Rydberg blockade on a 20-site patch of the square lattice, at detuning Δ = 4

20 atoms sit on a square grid of spacing 1 (dots are empty):
  .  .  1  2  .  .
  .  .  3  4  .  .
  5  6  7  8  9 10
 11 12 13 14 15 16
  .  . 17 18  .  .
  .  . 19 20  .  .
A radius of 1.6 blockades 50 pairs. No such pair may be doubly excited. In units of half the Rabi frequency, H = −Σ σˣᵢ − Δk on the allowed configurations, where k counts excited atoms and Δ = 4. Bound the lowest energy E₀.

Bounds, including those on Hψ/ψ, ⟨k⟩ and the cliques' levels, are rounded outwards (lower ones down, upper ones up). Widths come from the printed bounds.

Keeping the blockade only inside the cliques {1,2,3,4}, {5,6,11,12}, {7,8,13,14}, {9,10,15,16}, {17,18,19,20} enlarges the space, which can only lower the energy. Each clique is then a superatom whose drive grows as √size, with lowest level −(4 + √(16 + 4×4))/2 > −4.829, so E₀ ≥ −5×4.829 = −24.145.

Off-diagonal elements are ≤ 0, so E₀ ≥ min Hψ/ψ for any ψ > 0 (Barta). The N(k) configurations with k excitations leave at most F(k) atoms free to be excited. Take ψ = 1.2ᵏ. Then Hψ/ψ (last column) is lowest for an excited set that leaves the most free:
k | N | such a set | its free atoms | F | −k/1.2 − 4k − 1.2F ≥
0 | 1 | {} | {1…20} | 20 | −24
1 | 20 | {1} | {5…20} | 16 | −24.04
2 | 140 | {1,5} | {7,8,9,10,13…20} | 12 | −24.07
3 | 428 | {1,5,7} | {9,10,15…20} | 8 | −24.1
4 | 562 | {1,5,7,9} | {17,18,19,20} | 4 | −24.14
5 | 240 | {1,5,7,9,17} | {} | 0 | −24.17
So this ψ gives E₀ ≥ −24.17. From above, ψ = 1.8ᵏ weights the rows by N×3.24ᵏ ≈ 1, 64.8, 1470, 14,557, 61,932, 85,691. The unrounded weights give ⟨k⟩ ≥ 4.415, so E₀ ≤ −(4 + 2/1.8)⟨k⟩ ≤ −22.56.

Now let ψ be any function of k. Barta gives E₀ ≥ −24.15 if every ratio r(k) = ψ(k+1)/ψ(k) has F(k)r(k) ≤ 24.15 − 4k − k/r(k−1). Rounding each down:
  r(0) = 24.15/20 → 1.207
  r(1) = (24.15 − 4 − 1/1.207)/16 → 1.207
  r(2) = (24.15 − 8 − 2/1.207)/12 → 1.207
  r(3) = (24.15 − 12 − 3/1.207)/8 → 1.208
  r(4) = (24.15 − 16 − 4/1.208)/4 → 1.209
and finally 24.15 − 20 − 5/1.209 ≈ 0.014 ≥ 0. This is a tridiagonal eigenproblem with squared off-diagonals (k+1)F(k) = 20, 32, 36, 32, 20. Rayleigh's upper bound replaces F(k) by its mean (k+1)N(k+1)/N(k), giving 20, 2²×140/20 ≈ 28.0, 3²×428/140 ≈ 27.5, 4²×562/428 ≈ 21.0, 5²×240/562 ≈ 10.7.

Barta's and Rayleigh's bounds, each optimized separately, with parameters counted after symmetry and widths relative to the 3.1355 that driving provably gains below −20:
  ψ(k), from the two tridiagonal eigenvalues (5 parameters): [−24.1422, −22.5937], 49%
  a factor per excited atom (3 parameters): [−24.1422, −23.0125], 36%
  × a function of k (7 parameters): [−24.1020, −23.0151], 35%
  × a factor per free atom (9 parameters): [−23.3716, −23.1226], 7.9%
  × pair factors at distance 2 in the blockade graph (15 parameters): [−23.2813, −23.1254], 5.0%
  eigenvector (all 1391 configurations): [−23.1356, −23.1355]

Eigenvectors also give E₀ ≥ −22.0455 at Δ = 3.75 and −24.2392 at 4.25. By concavity in Δ, the ground state's ⟨k⟩ lies between 4(23.1355 − 22.0455) = 4.36 and 4(24.2392 − 23.1355) = 4.4148. So a measurement finds one of the 240 maximum independent sets with probability ≥ ⟨k⟩ − 4 ≥ 0.36 (numerically 0.52).